An electron in a layer with image forces, an electric field and a Robin wall: Temple and Lehmann bounds

In effective atomic units, H = −½ d²/dz² − 0.25/z + 10z acts in the 1D continuum region 0 < z < 1, with ψ = 0 at z = 0 and ∂ψ/∂z = −0.25ψ at z = 1. The 1/z term is the attraction to an image charge. The electric force is 10, towards the left wall. Enclose E, the lowest level.

Bounds, including intermediate ones, are rounded outwards (lower ones down, upper ones up). Gaps and percentages come from the printed numbers.

If E < ρ ≤ E₂, the second level, then (H − E)(H − ρ) ≥ 0. That gives Temple's E ≥ ⟨H⟩ − variance/(ρ − ⟨H⟩) whenever ⟨H⟩ < ρ. A polynomial with one node whose local energy Hψ/ψ is proved to exceed 16.22 shows that E₂ does too. Rounding down, take ρ = 16.2.

Put z = x and write ψ = f(x). On 0 < x < 1,
  Hf = [−2x f″ − (1 − 40x²)f]/(4x).
The measure is dx, and f needs f(0) = 0 and f′(1) = −(1/4)f(1). The first three basis functions are
  f₁ = 9x − 5x²,  Hf₁ = 11/4 + (5/4)x + 90x² − 50x³
  f₂ = 13x² − 9x³,  Hf₂ = −13 + (95/4)x + (9/4)x² + 130x³ − 90x⁴
  f₃ = 17x³ − 13x⁴,  Hf₃ = −51x + (295/4)x² + (13/4)x³ + 170x⁴ − 130x⁵
i, j | ⟨fᵢ, fⱼ⟩ | ⟨fᵢ, Hfⱼ⟩ | ⟨Hfᵢ, Hfⱼ⟩
1, 1 | 19/2 | 3559/48 | 207031/336
1, 2 | 151/20 | 10499/168 | 770083/1344
2, 2 | 223/35 | 98213/1680 | 2119927/3360
1, 3 | 653/105 | 90313/1680 | 1073179/2016
2, 3 | 131/24 | 11183/210 | 2473481/4032
3, 3 | 1213/252 | 512513/10080 | 5152409/7920

Alone, f₁ has ⟨H⟩ = 3559/456 ≈ 7.805 and variance 3.944. Subtracting 3.944/8.395 ≈ 0.470 gives E ≥ 7.335.
The 2×2 secular equation ε² − 23.85825ε + 121.6845 ≈ 0 has roots 7.3883 and 16.470 (rounded up), so E ≤ 7.3883. Lehmann's vector, which maximizes the Temple bound, is near
  f = 10f₁ + f₂ = 90x − 37x² − 9x³,
  Hf = 29/2 + (145/4)x + (3609/4)x² − 370x³ − 90x⁴,
with ⟨H⟩ ≈ 7.877 and variance 4.511. Subtracting 4.511/8.323 ≈ 0.542 gives E ≥ 7.335.
The 3×3 secular equation ε³ − 62.0448ε² + 1031.66ε − 4634.08 ≈ 0 has roots 7.3719, 16.444 and 38.230 (rounded up), so E ≤ 7.3719. Lehmann's vector is near
  f = 5f₁ + f₂ − 2f₃ = 45x − 12x² − 43x³ + 26x⁴,
  Hf = 3/4 + 132x + (1219/4)x² − (253/2)x³ − 430x⁴ + 260x⁵,
with ⟨H⟩ = 914924/121219 ≈ 7.5477 and variance 1.587. Subtracting 1.587/8.652 ≈ 0.1834 gives E ≥ 7.364.

More polynomials close the gap, which is given relative to Δ = E₂ − E ≈ 8.85:
functions | Ritz upper | Temple with Ritz's vector | Lehmann lower | gap/Δ | seconds
1 | 7.81 | 7.33 | 7.33 | 0.054 | 0.001
2 | 7.389 | 7.132 | 7.335 | 0.0061 | 0.002
3 | 7.3719 | 7.2920 | 7.3652 | 7.6e-4 | 0.003
4 | 7.36613 | 7.36394 | 7.36533 | 9.0e-5 | 0.004
6 | 7.365987 | 7.365947 | 7.365968 | 2.1e-6 | 0.007
8 | 7.365985939 | 7.365985900 | 7.365985923 | 1.8e-9 | 0.01

At ρ = 16.2, raising the lower bound from 7.3652 to 7.365985923 closes 12% of the 3-function gap.

Local-energy bounds on the same level with ∂ψ/∂z = −σψ at z = 1:
σ | lower | upper
0 | 7.2456 | 7.2457
1 | 7.6529 | 7.6530
10 | 8.6035 | 8.6036
∞ (ψ = 0) | 9.0239 | 9.0240